Lower bounds from spin-reflection positivity for a C₁₂H₁₀ non-Kekulé diradical with two squares in the Pariser–Parr–Pople model

The molecule is C₁₂H₁₀, with the SMILES [CH2]C(=C)C1=C([CH2])C=C1C1=CC=C1. Its 12 carbons, numbered in that order, have one π orbital each, and the 13 bonds are 1–2–3, 4–5–6, 7–8–9–10–11–12, 2–4, 4–8, 5–7 and 9–12. The Hamiltonian is H = −t Σ hᵢⱼ + U Σ nᵢ↑nᵢ↓ + Σ Vᵢⱼ(nᵢ − 1)(nⱼ − 1), where hᵢⱼ = Σσ (c†ᵢσ cⱼσ + h.c.) hops along a bond. Here t = 2.4 eV and U = 11.26 eV. The geometry is idealized as flat, with bonds of 1.4 Å, regular rings, radial bonds from the rings and 120° angles in the chains; 1–2–4–5 and 4–8–9–10 are trans. The last sum has each pair of atoms once. At r Å apart, Vᵢⱼ is Ohno's form U/√(1 + (Ur/14.4)²) rounded to 0.01 eV, which at the shortest distances gives 7.59 eV at 1.40 Å, 6.11 eV at 1.98 Å and 5.25 eV at 2.425 Å.

E(M) is the lowest energy of this finite lattice model with 12 π electrons and Sᶻ = M, that is, with total spin at least M. We certify these energies and the spin gap.

Bounds are rounded outwards (lower ones down, upper ones up), unless marked ≈. Differences and percentages come from the printed numbers.

Atoms 1, 3, 4, 6, 7, 9 and 11 form one sublattice, against five in the other, and we start from half the difference, M = 1. Exchange particles and holes for the down spins, with a sign on one sublattice. A state becomes a 792×792 matrix W, indexed by the occupations a of seven up electrons and b of seven down holes. H acts as L(W) = TW + WT + D∘W, where T is the spinless hopping, ∘ multiplies entries, and D(a, b) = ½Σᵢⱼ Vᵢⱼ(aᵢ − bᵢ)(aⱼ − bⱼ) with Vᵢᵢ = 11.26 eV. Moving one electron from atom 1 to 2 costs D = 11.26 − 7.59 = 3.67 eV. The matrix V has no eigenvalue below 1.58 eV, so the cross term −a·Vb is minus a Gram matrix.

Replacing a Hermitian W by |W| can't raise that term and changes no other, so some lowest state has W₀ ⪰ 0 (Lieb). If W ≻ 0 and L(W) ⪰ eW, then E(1) tr(W₀W) = tr(W₀L(W)) ≥ e tr(W₀W). This matrix form of Barta's bound needs only 792×792 factorizations for 627,264 amplitudes. The Hückel levels are ±5.951, ±4.800, ±3.545, ±1.966 and 0 (four times) eV. W = 1 has L(W) = 2T, so the lowest seven give e ≈ 2×(−16.262) = −32.524 eV. The best determinant found gives −22.59171 eV and a converged Lanczos vector −23.60042 eV. Errors below are measured from the latter, as shares of the correlation energy between the two, 1.00871 eV.

The matrix exp(−βT) is a projected spin-density-wave state, and multiplying its entries by exp(−gD), a Jastrow factor, keeps it positive (β and g are in 1/eV). With tr W² = 1 and δ = 10⁻⁷ added to the diagonal, the largest e and the Rayleigh quotient bracket E(1) (a dash is below −100):

β | g = 0 | g = 0.02 | g = 0.05 | g = 0.07 | g = 0.1
0.3 | [−39, −21.9] | [−26.8, −21.7] | [−25.3, −21.2] | [−25.6, −20.7] | [−26.1, −19.8]
0.5 | [–, −22.5] | [−75, −22.86] | [−27.7, −23.00] | [−24.7, −22.90] | [−25.2, −22.4]
0.7 | [–, −22.2] | [–, −22.75] | [−38, −23.21] | [−27.1, −23.30] | [−25.5, −23.15]
1.5 | [–, −21.4] | [–, −22.2] | [−63, −22.96] | [−45, −23.24] | [−37, −23.35]
3 | [–, −21.3] | [–, −22.0] | [−89, −22.86] | [−86, −23.15] | [−88, −23.30]
10 | [–, −21.3] | [–, −22.0] | [–, −22.85] | [–, −23.15] | [–, −23.30]

The best lower bound here, at β = 0.5 and g = 0.07, errs by 109%, and the best upper bound, at β = 1.5 and g = 0.1, by 25%. The latter state's own lower bound is worse than that of W = 1. Lanczos vectors grown from W = 1 needn't be positive, so δ is tuned for their lower bounds.

steps | least eigenvalue of W | δ | E(1) ≥ | error | E(1) ≤ | error
4 | −0.02 | 0.03 | −26.78 | 315% | −19.920 | 365%
8 | −0.004 | 0.03 | −25.08 | 147% | −23.199 | 40%
12 | −0.01 | 0.1 | −27.03 | 340% | −23.507 | 9.3%
16 | −9×10⁻⁴ | 0.01 | −26.67 | 304% | −23.538 | 6.2%
24 | −8×10⁻⁴ | 0.01 | −26.02 | 240% | −23.584 | 1.6%
32 | −4×10⁻⁴ | 0.003 | −26.56 | 293% | −23.5956 | 0.48%
48 | −10⁻⁴ | 0.001 | −24.47 | 86% | −23.60018 | 0.024%

After 158 Lanczos steps, W's eigenvalues begin 0.778, 0.446, 0.206, 0.165 and 0.131, and two of the 792 are below 10⁻⁷. With δ = 10⁻⁹ it proves −23.60043 ≤ E(1) ≤ −23.60042 eV, in 14 s. Other sectors go the same way.

M | size of W | free electrons | E(M) ≥ | E(M) ≤ | E(M) − E(M − 1)
0 | 924 | −32.524 | −23.6005 | −23.6004 | –
1 | 792 | −32.524 | −23.6005 | −23.6004 | [−0.0001, 0.0001]
2 | 495 | −32.524 | −23.3763 | −23.3762 | [0.2241, 0.2243]
3 | 220 | −28.592 | −20.5416 | −20.5415 | [2.8346, 2.8348]
4 | 66 | −21.502 | −15.3330 | −15.3329 | [5.2085, 5.2087]
5 | 12 | −11.902 | −8.2905 | −8.2904 | [7.0424, 7.0426]
6 | 1 | 0.000 | 0.0000 | 0.0000 | [8.2904, 8.2905]

So E(1) belongs to a triplet, no state lies more than 0.0001 eV below it, and the lowest state of higher spin is 0.2241 to 0.2243 eV above it, against 0.000 eV for free electrons.